Stability against breakup of π⁺ π⁺ μ⁻ μ⁻

Four point charges move in continuous three-dimensional space, with H = Σ pᵢ²/2mᵢ + Σᵢ<ⱼ qᵢqⱼ/rᵢⱼ and ħ = 1. Particles 1 to 4 are π⁺, π⁺, μ⁻, μ⁻, with charges +1, +1, −1, −1 and masses 1.321, 1.321, 1, 1 in muon masses, so that energies are in muonic hartree. Only Coulomb forces act, and nothing decays. E is the bottom of the spectrum, at zero total momentum, with identical particles symmetric in space. Labels such as 13 name groups of particles. Is there a bound state, and by how much?

All bounds are rounded outwards (lower ones down, upper ones up), with T and the required −V rounded up. Percentages come from the printed numbers and, except the first trial function's, are rounded down.

By the HVZ theorem the continuum starts at the lowest breakup into two fragments. A trial energy proves binding only against lower bounds on those. A fragment with no attraction counts as 0, and a pair with attraction −g/r and ν = 1/mᵢ + 1/mⱼ has −g²/(2ν). Triples are bounded below by a verified local energy (Barta) or by their pairs. Upper bounds come from Gaussians or from their own breakups. Rounded outwards:
13 (π⁺ μ⁻), 14, 23, 24: g = 1, ν = 1/1.321 + 1, energy [−0.28458, −0.28457]
123 (π⁺ π⁺ μ⁻), 124: [−0.30100, −0.29912], at least 5.1% below its pair 13
134 (π⁺ μ⁻ μ⁻), 234: [−0.29951, −0.29769], at least 4.6% below its pair 13

The breakups, up to symmetry, are:
fragments | their charges | energy
13 + 24 | 0, 0 | [−0.56916, −0.56914]
123 + 4 | +1, −1 | [−0.30100, −0.29912]
134 + 2 | −1, +1 | [−0.29951, −0.29769]
12 + 34 | +2, −2 | 0
The lowest is 13 + 24.

A first trial function is exp(−Σ aᵢⱼrᵢⱼ²), with a₁₃ = a₁₄ = a₂₃ = a₂₄ = 0.039 and the rest zero. Its kinetic energy is (3/2)Σaν ≈ (3/2)(4 × 0.039 × 1.757) ≈ 0.411. Each ⟨1/r⟩ is √(8/(πΩ)), where Ω is the pair's resistance in a network of conductances aᵢⱼ: Ω₁₂ = 25.64, Ω₁₃ = Ω₁₄ = Ω₂₃ = Ω₂₄ = 19.23, Ω₃₄ = 25.64. The potential energy is 0.3151 − 4 × 0.3639 + 0.3151 ≈ −0.825. The total, about −0.414, is 27% short of −0.56916.

Sums of such Gaussians, symmetrized and with every aᵢⱼ locally optimized as a random search adds terms, under a growing cap on their widths, give in ball arithmetic the upper bounds U. Margins are relative, and rounded down.
Gaussians | U | margin below −0.56916 | seconds
1 | −0.520 | −8.64% | 0.07
3 | −0.568 | −0.204% | 0.2
8 | −0.583 | 2.43% | 0.7
20 | −0.58724 | 3.17% | 2.5
60 | −0.58781 | 3.27% | 6.2
200 | −0.58784 | 3.28% | 27

U first passes −0.56916 with eight Gaussians. The system is bound, by at least 0.0186. A separate comparison with the clamped-nuclei curve of H₂ gives E ≥ −0.6489, so the binding energy is at most 0.0798.

In the last trial state (⟨1/r⟩ is rounded so as to raise the energy, and ⟨r⟩ is uncertified):
pairs | qᵢqⱼ | ⟨1/r⟩ | ⟨r⟩ | ⟨r⟩ of the pair alone
12 | +1 | 0.25469 | 5.19 | –
13, 14, 23, 24 | −1 | 0.42028 | 3.92 | 2.64
34 | +1 | 0.25076 | 5.32 | –
Its potential energy is thus V ≤ −1.1756, and its kinetic energy is found to be T ≤ 0.16956/m₁ + 0.16956/m₂ + 0.16557/m₃ + 0.16557/m₄. For other masses the same state, best dilated, gives E ≤ −V²/(4T). That proves binding if it's below each breakup whose fragments don't have opposite charges, since a 1/r tail binds any that do. For example:
change | T | E ≤ | those breakups ≥ | verdict
m₁ × 0.8 | 0.61995 | −0.5573 | −0.5415 (13 + 24) | bound
m₁ × 1.25 | 0.56219 | −0.6145 | −0.5960 (13 + 24) | bound
m₃ × 0.8 | 0.62925 | −0.5490 | −0.5338 (13 + 24) | bound
m₃ × 1.25 | 0.55475 | −0.6228 | −0.6058 (13 + 24) | bound
m₁ and m₂ × 0.8 | 0.65204 | −0.5298 | −0.5139 (13 + 24) | bound
m₁ and m₂ × 1.25 | 0.53652 | −0.6439 | −0.6229 (13 + 24) | bound
m₃ and m₄ × 0.8 | 0.67064 | −0.5151 | −0.4983 (13 + 24) | bound
m₃ and m₄ × 1.25 | 0.52163 | −0.6623 | −0.6423 (13 + 24) | bound
At the original masses it's enough that −V ≥ 1.1569 > √(4 × 0.58786 × 0.56916). The repulsions add up to at most 0.5055 and can only raise thresholds, so they could all be 3.6% stronger.

Suppose that only one level of the trial state's symmetry lay below ρ = −0.56916, which isn't proved. With the state's variance of 0.00299 and ρ − U ≥ 0.0186, Temple's inequality would give E ≥ −0.58784803 − 0.00299/0.0186 ≥ −0.749, no better than −0.6489. A further calculation, which weights the residual by the inverse kinetic energy (Lehmann and Goerisch), would give −0.5878941. Without the hypothesis, this shows only that some level lies between that value and ρ.